When do the charges 5 and −6 bind the state (0,0,2)?

An electron in ℝ³ has H = −½Δ − 5/r_A + 6/r_B in atomic units, with A and B fixed R apart. In ξ = (r_A+r_B)/R and η = (r_B−r_A)/R, that state has axial angular momentum m = 2, no node in ξ and no node in η. We enclose the critical distance R* beyond which its energy E is negative.

Bounds are rounded outwards (lower ones down, upper ones up). Gaps and percentages come from the printed bounds, and the last table's shares are rounded down.

Far apart it is A's n = 3 parabolic state with n₁ = 0 and n₂ = 0, and E ≈ −25/18 + 6/R, whose first two terms cancel at R = 4.32. By scaling, a level once bound stays so as R grows. At zero energy, 2r_Ar_B·H splits into X = −∂(ξ²−1)∂ + 4/(ξ²−1) + Rξ and Y = −∂(1−η²)∂ + 4/(1−η²) − 11Rη. The state is bound exactly when X's lowest eigenvalue α and Y's lowest β have α + β < 0.
Put κ² = 2R and x = κ(ξ−1). Expand in Laguerre functions, f = x e^(−x/2) Σ cₖLₖ⁽²⁾(x), whose squared norms go as the binomials C(k+2,2). X is the diagonal κ(2k+3) + κ²/2 + ¼, plus D†D with D = x d/dx + ½, minus 2κ/(x+2κ). D†D is a sum of squares, Σ ¼C(k+2,2)[k·cₖ₋₁ − (k+3)cₖ₊₁]². The last term is −1 plus more squares, since f²x/(x+2κ) is the minimum of (f−d)² + xd²/(2κ) over a second series d with coefficients dₖ. On series Σ (2l+1)uₗPₗ⁽²⁾(η) of associated Legendre functions, Y has the form Σ C(l+2,4)[(2l+1)(l²+l−11R)uₗ² + 11R(l+3)(uₗ−uₗ₊₁)²]. Dropping squares lowers every eigenvalue, setting coefficients to zero raises it, and the negative pivots of Gaussian elimination count a form's negative eigenvalues. Forms are shown rounded, but their pivots come from the exact ones.

Take κ = 2.6, so R = 3.38, and drop the squares that reach k ≥ 3 or l ≥ 8. X − 11.3 leaves a tail ≥ 14.7 and
−0.87c₀² + 12.99c₁² + 57.18c₂² + 0.25(3c₁)² + 0.75(c₀ − 4c₂)² + (c₀ − d₀)² + 3(c₁ − d₁)² + 6(c₂ − d₂)² + 0.5769(d₀ − d₁)² + 2.308(d₁ − d₂)²,
with the pivots 1.58 (d₀), 0.246 (c₀), 5.13 (d₁), 16.5 (c₁), 7.16 (d₂), 24.8 (c₂), so α ≥ 11.3. Y + 11.3 leaves a tail ≥ 46.1 and this matrix:
l | diagonal | to l+1 | pivot
2 | 86.5 | −185.9 | 86.5
3 | 815.5 | −1115 | 416
4 | 4226 | −3904 | 1235
5 | 15901 | −10410 | 3557
6 | 48503 | −23423 | 18032
7 | 80350 | – | 49923
With no negative pivot, β ≥ −11.3, so R* ≥ 3.38.

Take κ = 2.7, so R = 3.645, and zero the coefficients with k ≥ 3 or l ≥ 8. X − 12.5 leaves the form
−1.505c₀² + 11.69c₁² + 55.77c₂² + 0.25(3c₁)² + 0.75(c₀ − 4c₂)² + 1.5(2c₁)² + 2.5(3c₂)² + (c₀ − d₀)² + 3(c₁ − d₁)² + 6(c₂ − d₂)² + 0.5556(d₀ − d₁)² + 2.222(d₁ − d₂)² + 5.556d₂²,
with the pivots 1.56 (d₀), −0.398 (c₀), 5.90 (d₁), 21.4 (c₁), 12.9 (d₂), 116 (c₂), so α < 12.5. Y + 12.5 leaves this matrix:
l | diagonal | to l+1 | pivot
2 | 92.5 | −200.5 | 92.5
3 | 857.5 | −1203 | 423
4 | 4388 | −4210 | 967
5 | 16363 | −11227 | −1963
6 | 49595 | −25260 | 113785
7 | 129465 | – | 123857
With one negative pivot, β < −12.5, so R* < 3.645.

With R tuned, longer cuts close in on R*:
Laguerre terms | Legendre terms | R* ≥ | R* < | gap/R* | time
2 | 2 | 1.60 | 6.25 | 135% | 10 ms
2 | 4 | 2.94 | 3.52 | 17% | 10 ms
3 | 6 | 3.423 | 3.437 | 0.41% | 20 ms
4 | 8 | 3.4292 | 3.4357 | 0.19% | 10 ms
6 | 8 | 3.43443 | 3.43476 | 0.0096% | 30 ms
9 | 8 | 3.4346898 | 3.4346987 | 0.00026% | 50 ms
13 | 10 | 3.43469751 | 3.43469755 | 1.2×10⁻⁶% | 70 ms
The estimate 4.32 was 26% too large.

Past 3.43, separation at E < 0 encloses the energy:
R | E | share of −25/18, at least | large-R series
3.8 | [−0.0724, −0.0723] | 5.2% | 0.190
4.5 | [−0.212, −0.211] | 15% | −0.0556
5.5 | [−0.381, −0.380] | 27% | −0.298
6.9 | [−0.560, −0.559] | 40% | −0.519
10 | [−0.802, −0.801] | 57% | −0.789
17 | [−1.04, −1.03] | 74% | −1.04